A one-dimensional cluster ABCD with contact forces

The real line holds one particle A of mass 1, one particle B of mass 2, one particle C of mass 1 and one particle D of mass 1. H = Σpᵢ²/2mᵢ + Σgᵢⱼδ(xᵢ − xⱼ) over six pairs (ħ = 1), where g(AB) = −4, g(AC) = −3, g(AD) = −1, g(BC) = −1, g(BD) = −1 and g(CD) = 2. Is ABCD stable, and where is the bottom E of its spectrum?

Decimal bounds are rounded outwards (lower ones down, upper ones up). Percentages come from the printed bounds.

A pair of reduced mass μ has the cusp exp(−κ|x|), with κ = −μg: κ(AB) = 4 × 2/3 = 8/3, κ(AC) = 3 × 1/2 = 3/2, κ(AD) = 1 × 1/2 = 1/2, κ(BC) = 1 × 2/3 = 2/3, κ(BD) = 1 × 2/3 = 2/3 and κ(CD) = −2 × 1/2 = −1. So AB is bound at −½ × 8/3 × 4 = −16/3, AC is bound at −½ × 3/2 × 3 = −9/4, AD is bound at −½ × 1/2 × 1 = −1/4, BC is bound at −½ × 2/3 × 1 = −1/3 and BD is bound at −½ × 2/3 × 1 = −1/3.

Hall–Post: the internal kinetic energy is the sum of the pairs' relative ones with weights (mᵢ + mⱼ)/5, and each weight divides that pair's energy. Dropping the CD repulsion leaves E ≥ −(16/3)/(3/5) − (9/4)/(2/5) − (1/4)/(2/5) − (1/3)/(3/5) − (1/3)/(3/5) = −65/4 = −16.2500.

Barta: E is at least the least Hψ/ψ of any positive ψ. The product ψ of the six cusps cancels every δ, and decays in each gap at the rate a = Σκ of the pairs spanning it. With vᵢ = −∂ᵢ ln ψ/mᵢ, the twelve orderings up to reflection have
ordering | a | v | Hψ/ψ = −Σ½mv² | probability
ABCD | 14/3, 10/3, 1/6 | −14/3, 2/3, 19/6, 1/6 | −589/36 | 0.0754
ABDC | 14/3, 10/3, 7/6 | −14/3, 2/3, 13/6, 7/6 | −517/36 | 0.0108
ACBD | 14/3, 17/6, 1/6 | −14/3, 11/6, 4/3, 1/6 | −517/36 | 0.0887
ACDB | 14/3, 17/6, 4 | −14/3, 11/6, −7/6, 2 | −69/4 | 0.0037
ADBC | 14/3, 23/6, 7/6 | −14/3, 5/6, 4/3, 7/6 | −493/36 | 0.0094
ADCB | 14/3, 23/6, 4 | −14/3, 5/6, −1/6, 2 | −61/4 | 0.0027
BACD | 4, 10/3, 1/6 | −2, 2/3, 19/6, 1/6 | −37/4 | 0.0880
BADC | 4, 10/3, 7/6 | −2, 2/3, 13/6, 7/6 | −29/4 | 0.0126
BCAD | 4, 23/6, 1/6 | −2, 1/6, 11/3, 1/6 | −43/4 | 0.0765
BDAC | 4, 17/6, 7/6 | −2, 7/6, 5/3, 7/6 | −27/4 | 0.0148
CABD | 7/6, 17/6, 1/6 | −7/6, −5/3, 4/3, 1/6 | −139/36 | 0.3550
CBAD | 7/6, 23/6, 1/6 | −7/6, −4/3, 11/3, 1/6 | −331/36 | 0.2624
The least value, in ACDB, proves E ≥ −69/4 = −17.2500. The probabilities go as 1/Πa, and averaging with their unrounded values gives E ≤ −8.5078.

The v need not be a gradient. Squaring ∂ᵢ + mᵢvᵢ proves E ≥ −max Σ½mv² whenever the separation speeds of two neighbours, before and after their exchange, add up to at least −2g: 8 for AB, 6 for AC, 2 for AD, 2 for BC, 2 for BD and −4 for CD. The optimum rounds to this, with v reversed and negated in mirror images.
ordering | v | Σ½mv²
ABCD | −3.74, 0.76, 2.14, 0.08 | 9.8644
ABDC | −3.73, 0.6, 2.24, 0.3 | 9.87025
ACBD | −3.93, 0.69, 1.31, 0.64 | 9.8814
ACDB | −3.4, 1.49, −1.14, 1.53 | 9.88075
ADBC | −3.94, 0.62, 0.98, 1.37 | 9.85285
ADCB | −3.79, 1.17, −0.2, 1.41 | 9.8746
BACD | −2.21, 1.29, 2.86, 0.26 | 9.83975
BADC | −2.36, 1.31, 2.41, 1.01 | 9.84175
BCAD | −1.69, −0.84, 3.59, 0.63 | 9.8514
BDAC | −2.3, 0.57, 1.47, 2.58 | 9.8611
CABD | −3.03, −1.65, 1.85, 0.98 | 9.8544
CBAD | −2.21, −1.06, 3.44, 0.88 | 9.86965
In ABCD, for instance, AB has 4.5 + 3.5 = 8 with BACD, BC has 1.38 + 0.62 = 2 with ACBD and CD has −2.06 − 1.94 = −4 with ABDC. Hence E ≥ −9.8814.

For an upper bound, let the rate in a gap depend freely on the two groups that it separates: a = 4.1 for A–BCD, 3.9 for B–ACD, 2.2 for C–ABD, 0.33 for D–ABC, 2.9 for AB–CD, 3.6 for AC–BD and 4.1 for AD–BC.
ordering | probability | v | Σ½mv² | contacts Σga
ABCD | 0.1411 | −4.1, 0.6, 2.57, 0.33 | 12.12 | −16.4 − 2.9 + 0.66 = −18.64
ABDC | 0.0212 | −4.1, 0.6, 0.7, 2.2 | 11.43 | −16.4 − 2.9 + 4.4 = −14.9
ACBD | 0.1136 | −4.1, 0.5, 1.635, 0.33 | 11.26 | −12.3 − 3.6 − 0.33 = −16.23
ACDB | 0.0096 | −4.1, 0.5, −0.3, 1.95 | 12.38 | −12.3 + 7.2 − 3.9 = −9
ADBC | 0.0150 | −4.1, 0, 0.95, 2.2 | 11.73 | −4.1 − 4.1 − 2.2 = −10.4
ADCB | 0.0084 | −4.1, 0, 0.2, 1.95 | 12.23 | −4.1 + 8.2 − 3.9 = 0.2
BACD | 0.1483 | −1.95, 1, 2.57, 0.33 | 7.659 | −15.6 − 8.7 + 0.66 = −23.64
BADC | 0.0222 | −1.95, 1, 0.7, 2.2 | 6.968 | −15.6 − 2.9 + 4.4 = −14.1
BCAD | 0.1049 | −1.95, −0.2, 3.77, 0.33 | 10.98 | −3.9 − 12.3 − 0.33 = −16.53
BDAC | 0.0179 | −1.95, 0.3, 1.4, 2.2 | 7.248 | −3.9 − 3.6 − 6.6 = −14.1
CABD | 0.2118 | −2.2, −1.4, 1.635, 0.33 | 6.128 | −6.6 − 14.4 − 0.33 = −21.33
CBAD | 0.1860 | −2.2, −0.95, 3.77, 0.33 | 10.48 | −2.2 − 16.4 − 0.33 = −18.93
The unrounded entries give E ≤ −9.4242, and sums of 3, 8 and 24 such functions give −9.4542, −9.5455 and −9.5671 (1.1 s).

Against E ≤ −9.5671, relative gaps are 70% for Hall–Post, 80% for Barta and 3.1% for the unrounded v, whose bound is −9.8605 (30 ms). Dropping the CD repulsion lowers that to −10.844.

The same bound on the fragments gives thresholds of at least −9.5819 for D + ABC, at least −6.5278 for C + ABD, −16/3 for AB + CD, −31/12 for AC + BD, at least −2.2861 for B + ACD, −7/12 for AD + BC and at least −0.5359 for A + BCD. The upper bound is not below the value for D + ABC, so stability is left open.